Magnetization steps of spins 1 on a 14-site fragment of the simple cubic lattice

All 14 sites have spin s = 1. H = Σ J Sᵢ·Sⱼ over 19 bonds:
J = 1 on 1–3, 1–8, 2–5, 2–9, 3–4, 3–6, 3–10, 4–5, 4–11, 5–7, 5–12, 6–13, 7–14, 8–10, 9–12, 10–11, 10–13, 11–12, 12–14
Bound the lowest energy E(S) of each total spin. With M the total Sᶻ, which M are provably the ground state's in H − hM?

Bounds on E(S) are rounded outwards (lower ones down, upper ones up), and the largest ε is rounded up. Gaps, steps and percentages come from the printed numbers.

The polarized state has E(14) = 19×1 = 19. A magnon Σ uᵢS⁻ᵢ lowers this by ε if εuᵢ = Σⱼ J sⱼ(uᵢ − uⱼ). Here Σⱼ J sⱼ is 2 on {1,2,6,7,8,9,13,14}, 4 on {3,5,10,12} and 3 on {4,11}, which leads to ε(ε − 1)²(ε − 2)(ε − 3)²(ε² − 4ε + 1)(ε² − 6ε + 7)(ε² − 8ε + 13)(ε² − 10ε + 23) = 0. The largest ε is the top root of ε² − 10ε + 23, just under 6.4143. With each spin split into 2s spins 1/2, magnons are bosons whose hard cores and SᶻSᶻ repulsion (J > 0) only raise the energy, so E(14 − k) ≥ 19 − 6.4143k, and ε is the saturation field.

For S = 12, split H − 6.2M into solvable pieces, whose minima add up to a lower bound. S(A) sums the spins on the sites A, and a ⊗ b → c gives the sizes of two spins and of their sum. M′ is a piece's own M:
  S₁·S₈ − 2M′ is least at 1 ⊗ 1 → 1: −1 − 2×1 = −3; likewise S₂·S₉, S₆·S₁₃ and S₇·S₁₄
  0.2 S₃·S₄ − 0.4M′ is least at 1 ⊗ 1 → 1: 0.2×(−1) − 0.4×1 = −0.6; likewise S₄·S₅, S₁₀·S₁₁ and S₁₁·S₁₂
  0.5 S₃·S₁₀ − M′ is least at 1 ⊗ 1 → 1: 0.5×(−1) − 1×1 = −1.5; likewise S₅·S₁₂
  0.7 S₃·S(1,6) − 2.1M′ is least at 1 ⊗ 2 → 2: 0.7×(−1) − 2.1×2 = −4.9; likewise S₅·S(2,7), S₁₀·S(8,13) and S₁₂·S(9,14)
  0.3 S₃·S(1,4,6) − 1.2M′ is least at 1 ⊗ 3 → 3: 0.3×(−1) − 1.2×3 = −3.9; likewise S₅·S(2,4,7), S₁₀·S(8,11,13) and S₁₂·S(9,11,14)
  0.5 S(3,11)·S(4,10) − 1.5M′ is least at 2 ⊗ 2 → 2: 0.5×(−3) − 1.5×2 = −4.5; likewise S(4,12)·S(5,11)
Bonds in several pieces get their full J: 0.7 + 0.3 = 1 on 1–3; 0.5 + 0.3 + 0.2 = 1 on 3–4; 2×0.5 = 1 on 3–10, 4–11 (and bonds equivalent by symmetry). The pieces' fields total 2.1 + 2 + 1.2 = 5.3 on 1, 2, 6, 7, 8, 9, 13, 14; 2.1 + 1.5 + 1.2 + 1 + 0.4 = 6.2 on 3, 5, 10, 12; 2×1.5 + 2×1.2 + 2×0.4 = 6.2 on 4, 11. The field missing on single spins costs at most 8×0.9×1 = 7.2. The sum is −4×3 − 4×0.6 − 2×1.5 − 4×4.9 − 4×3.9 − 2×4.5 − 7.2 = −68.8, so at M = S, E(S) ≥ −68.8 + 6.2S.

A moment bound minimizes ⟨H⟩ requiring only ⟨O†O⟩ ≥ 0 for spin polynomials O of a given degree (at degree 3, scalars and vectors on connected sites), and that S² acts as S(S+1) in the moments used. From degree 2 it also uses two facts about a sector's lowest state: ⟨[H, Sᵢ·Sⱼ×Sₖ]⟩ = 0, and ⟨[O, [H, O]]⟩ ≥ 0 for O = Σ c Sᵢ·Sⱼ. At S = 12 the sizes are 17 (<0.1 s), 475 (0.6 s) and 1495 (3 s) moments. Certified bounds on E(S), with the pieces retuned for each S:
S | multiplets | magnons ≥ | pieces ≥ | degree 1 ≥ | degree 2 ≥ | degree 3 ≥ | trial ≤
13 | 13 | 12.585 | 12.200 | −6.509 | 12.371 | 12.585 | 12.586
12 | 91 | 6.171 | 5.600 | −11.421 | 6.394 | 6.639 | 6.667
11 | 441 | −0.243 | −0.400 | −15.821 | 1.048 | 1.343 | 1.424
10 | 1638 | −6.658 | −5.572 | −19.744 | −3.677 | −3.343 | −3.252
9 | 4914 | −13.072 | −10.000 | −23.222 | −7.792 | −7.425 | −7.305
8 | 12,285 | −19.486 | −14.000 | −26.286 | −11.332 | −10.953 | −10.821
7 | 26,091 | −25.901 | −17.800 | −28.960 | −14.359 | −13.989 | −13.833
6 | 47,619 | −32.315 | −21.300 | −31.264 | −16.936 | −16.587 | −16.418
5 | 75,075 | −38.729 | −23.445 | −33.215 | −19.112 | −18.795 | −18.620
4 | 102,102 | −45.143 | −24.667 | −34.824 | −20.913 | −20.638 | −20.464
3 | 118,482 | −51.558 | −25.667 | −36.101 | −22.352 | −22.123 | −21.965
2 | 113,841 | −57.972 | −26.000 | −37.053 | −23.428 | −23.251 | −23.123
1 | 83,097 | −64.386 | −26.000 | −37.685 | −24.133 | −24.010 | −23.927
0 | 30,537 | −70.801 | −26.000 | −38.001 | −24.465 | −24.380 | −24.356

Relative to the spectrum's width, about 19 + 24.356 = 43.356, the worst gaps to the trial energies are 107% for magnons (at S = 0), 11% for pieces (at S = 6), 44% for degree 1 (at S = 13), 1.2% for degree 2 (at S = 7) and 0.40% for degree 3 (at S = 5).

M = S is lowest wherever its trial energy − hS is below the lower bound − hS′ of every other spin S′. That proves these steps below saturation:
  M = 0 between h = 0 and −24.01 + 24.356 = 0.346
  M = 1 between h = −23.927 + 24.38 = 0.453 and −23.251 + 23.927 = 0.676
  M = 2 between h = −23.123 + 24.01 = 0.887 and −22.123 + 23.123 = 1
  M = 3 between h = −21.965 + 23.251 = 1.286 and −20.638 + 21.965 = 1.327
  M = 4 between h = −20.464 + 22.123 = 1.659 and −18.795 + 20.464 = 1.669
  M = 5 between h = −18.62 + 20.638 = 2.018 and −16.587 + 18.62 = 2.033
  M = 6 between h = −16.418 + 18.795 = 2.377 and −13.989 + 16.418 = 2.429
  M = 7 between h = −13.833 + 16.587 = 2.754 and −10.953 + 13.833 = 2.88
  M = 8 between h = −10.821 + 13.989 = 3.168 and −7.425 + 10.821 = 3.396
  M = 9 between h = −7.305 + 10.953 = 3.648 and −3.343 + 7.305 = 3.962
  M = 10 between h = −3.252 + 7.425 = 4.173 and 1.343 + 3.252 = 4.595
  M = 11 between h = 1.424 + 3.343 = 4.767 and 6.639 − 1.424 = 5.215
  M = 12 between h = 6.667 − 1.343 = 5.324 and 12.585 − 6.667 = 5.918
  M = 13 between h = 12.586 − 6.639 = 5.947 and 19 − 12.586 = 6.414
The widest of these, at 6/7 of the full M, spans 9.3% of the saturation field. The graph is bipartite, so Lieb–Mattis gives S = 0 at h = 0 without any numerics.